Gap of a frustration-free condensate with 3 modes

N bosons with annihilators a, b, c have the Hamiltonian H/N, where H = B₁†B₁ + B₂†B₂ + B₃†B₃ + B₄†B₄ + B₅†B₅ + B₆†B₆ and
B₁ = a² − ac
B₂ = a² − c²
B₃ = 4ac − b²
B₄ = 2ac − bc
B₅ = ac − c²
B₆ = bc − 2c²
Bound the least nonzero level Δ as N → ∞.

All bounds are rounded outwards (lower ones down, upper ones up). The percentage width comes from the printed bounds.

H is a sum of positive terms hᵢⱼ, one for each pair of particles. On monomials in the creation operators it acts by differentiation, and is an integer matrix. Two particles: H = [[4,−1,0,0,−2], [−2,22,−8,−2,−2], [0,−4,2,0,0], [0,−2,0,2,−4], [−2,−1,0,−2,12]] on a²,ac,b²,bc,c²; and H = 0 on any other pair. So a pair term has norm at most 23.841.

Upper bounds. A condensate φ on which every B vanishes has zero energy. Move one boson to an eigenvector of the weighted sum of ∇B∇Bᵀ/|φ|². That state is an eigenstate of H/N up to an error of order 1/√N, so each nonzero eigenvalue x is at least Δ. For example, by amplitudes a:b:c,
1:2:1 has [[13,−9,5], [−9,9,−9], [5,−9,13]]/3, x(3x − 8)(x − 9) = 0, so Δ ≤ 8/3.

Lower bounds. H² sums products of pair terms that coincide (≥ 0), share one particle (T) or are disjoint (R ≥ 0). If T + tR ≥ κH for n particles and some fixed t, averaging over the n-subsets of N particles gives T + tR(n − 3)/(N − 3) ≥ κH(N − 2)/(n − 2). For large N the left side is at most H², so Δ ≥ κ/(n − 2). For n = 3, κ is the least generalized eigenvalue away from the zero mode. On the class of connected states on which H acts:
a³,a²b,a²c,ab²,abc,ac²,b³,b²c,bc²,c³: H = [[12,0,−2,0,0,−2,0,0,0,0], [0,4,0,0,−1,0,0,0,−2,0], [−6,0,48,−8,−2,−4,0,0,0,−6], [0,0,−8,2,0,0,0,0,0,0], [0,−2,−4,0,24,−4,−24,−4,−2,0], [−6,0,−4,0,−2,56,0,−8,−4,−6], [0,0,0,0,−4,0,6,0,0,0], [0,0,0,0,−2,−8,0,6,−4,0], [0,−2,0,0,−1,−4,0,−4,16,−12], [0,0,−2,0,0,−2,0,0,−4,36]], T = [[102,0,−64,8,2,−98,0,16,8,24], [0,0,4,0,−2,12,0,0,−8,24], [−192,4,1346,−208,−92,−280,48,32,32,−390], [24,0,−208,32,8,24,0,0,0,48], [12,−4,−184,16,160,−212,−144,8,12,72], [−294,12,−280,24,−106,2058,48,−280,−140,−312], [0,0,16,0,−24,16,24,0,0,0], [48,0,32,0,4,−280,0,56,−16,72], [24,−8,32,0,6,−140,0,−16,152,−444], [24,8,−130,16,12,−104,0,24,−148,894]], κ = −3.005
That proves nothing.

Lower bounds on Δ as n grows. Knabe's version uses only the n-particle gap ε and the pair term's norm, and the other columns are κ/(n − 2):
n | largest matrix | gap ε of H ≥ | Knabe (ε − 23.841)/(n − 2) | t = 0 | t = 1 | t = 100 | seconds
3 | 10 | 0.7673 | none | fails (≈ −3.0) | fails (≈ −3.0) | fails (≈ −3.0) | 0.03
4 | 15 | 2.355 | none | fails (≈ −1.3) | fails (≈ −0.96) | 1.30 | 0.02
5 | 21 | 4.774 | none | fails (≈ −0.63) | 0.0333 | 2.49 | 0.02
7 | 36 | 11.41 | none | 0.0725 | 1.02 | 2.612 | 0.03
10 | 66 | 20.37 | none | 0.523 | 1.57 | 2.639 | 0.04
15 | 136 | 34.27 | 0.802 | 0.866 | 1.98 | 2.651 | 0.1
25 | 351 | 61.2 | 1.62 | 1.11 | 2.28 | 2.6586 | 0.7

So 2.6586 ≤ Δ ≤ 8/3, a width of 0.30% of the upper bound. A worst state (uncertified) at n = 25, t = 100 has mean composition 18:64:18%, against 17:67:17% (100% in all before rounding) for the best condensate above.